Lowest level of an octomino with repulsive and attractive walls

· · A B
C D E F
G H · ·

In the union of these 8 unit squares, a particle has the energy ∫|∇ψ|² + ∮αψ², so that ∂ψ/∂n + αψ = 0 on the boundary. Here α = −1 along the right of H and the right of BF; and α = 2 on every other wall. Bound the lowest eigenvalue λ, in the continuum, and decide its sign. How does λ respond to a change of one wall?

Bounds are rounded outwards (lower ones down, upper ones up). Gaps come from the printed numbers.

A constant ψ gives λ ≤ (2×11 − 1×3)/8 = 19/8. Along a straight run of squares, the energy per unit probability is at least the lowest level of an interval with the same length and end coefficients.

direction | runs | length | α at the ends | level ≥
along x | AB, GH | 2 | −1, 2 | −0.9742
along x | CDEF | 4 | −1, 2 | −0.9996
along y | AE, BF, CG, DH | 2 | 2, 2 | 1.1596

No square's two runs are cheaper than C's, so slicing gives λ ≥ 0.16.

From above, try a piecewise bilinear ψ with these corner values:

 ·  ·  1  3  9
 0  0  2  7 19
 0  1  1  3  9
 0  0  1  ·  ·

Summed over A to H, ∫|∇ψ|² = (120 + 816 + 4 + 10 + 120 + 816 + 4 + 4)/6 = 947/3 and ∫ψ² = (438 + 3648 + 4 + 40 + 438 + 3648 + 4 + 22)/36 = 4121/18. The integral of ψ² is 1229/3 where α = −1 and 272/3 where α = 2. So λ ≤ 1572/4121 ≤ 0.3815.

Hersch's method gives each shared edge its own number p, and adds p∫ψ² over that edge to the energy on one side and −p∫ψ² on the other, which changes nothing in total. Each square then separates into intervals with these Robin coefficients at their ends (α at walls), and λ is at least the lowest square's level. The table gives each interval's two coefficients and its ground state, with rounded constants and coordinates measured within the square, and adds up the exact levels, each rounded down.

square | x ends: ground state | y ends: ground state | level ≥
A | (2, −1.048): sinh(0.938x + 0.51) | (−0.072, 2): sin(1.03(1−y) + 0.47) | −0.8799 + 1.0538 = 0.1739
B | (1.048, −1): sinh(0.993x + 1.8) | (−0.001, 2): sin(1.08(1−y) + 0.49) | −0.9852 + 1.1582 = 0.1730
C | (2, −1.089): sinh(0.993x + 0.54) | (0, 2): cos(1.08y) | −0.9857 + 1.1596 = 0.1739
D | (1.089, −1.011): sinh(0.999x + 1.6) | (0.009, 2): sin(1.08(1−y) + 0.50) | −0.9986 + 1.1725 = 0.1739
E | (1.011, −1.039): cosh(1.04x + 2.1) | (2, 0.072): sin(1.12y + 0.51) | −1.0880 + 1.2614 = 0.1734
F | (1.039, −1): sinh(0.994x + 1.9) | (2, 0.001): sin(1.08y + 0.49) | −0.9880 + 1.1610 = 0.1730
G | (2, −1.089): sinh(0.993x + 0.54) | (2, 0): cos(1.08(1−y)) | −0.9857 + 1.1596 = 0.1739
H | (1.089, −1): sinh(0.986x + 1.5) | (2, −0.009): sin(1.07y + 0.49) | −0.9729 + 1.1466 = 0.1737

Hence λ ≥ 0.1730, set by B and F. Subdividing tightens this. Each row below uses the optimal p on its grid for the lower bound, and Rayleigh–Ritz with piecewise biquadratic functions for the upper one. The best trial state's kinetic energy is 1.57. Graded parts grow as 1:3:5:… from both ends.

parts per side | numbers p | functions | lower | upper | gap/kinetic energy | time
1 | 9 | 47 | 0.1731 | 0.1799 | 0.43% | 5 ms
2 equal | 50 | 157 | 0.1758 | 0.1776 | 0.11% | 10 ms
4 graded | 228 | 569 | 0.17675 | 0.17723 | 0.031% | 20 ms
8 graded | 968 | 2161 | 0.17705 | 0.17717 | 0.0076% | 60 ms
16 graded | 3984 | 8417 | 0.177133 | 0.177163 | 0.0019% | 0.3 s

The attraction is too weak to pull λ below zero, which slicing is the first to prove.

With a single wall changed, the same two methods give these enclosures of λ, for seven of the eight walls.

wall | α | lower | upper
right of BF | −1 → 0 | 1.189 | 1.193
right of H | −1 → 0 | 0.1809 | 0.1810
top of CD | 2 → 0 | 0.1611 | 0.1613
bottom of EF | 2 → 0 | −0.5809 | −0.5807
left of A | 2 → 0 | 0.1397 | 0.1400
bottom of GH | 2 → 0 | 0.0314 | 0.0342
top of AB | 2 → 0 | −0.5755 | −0.5754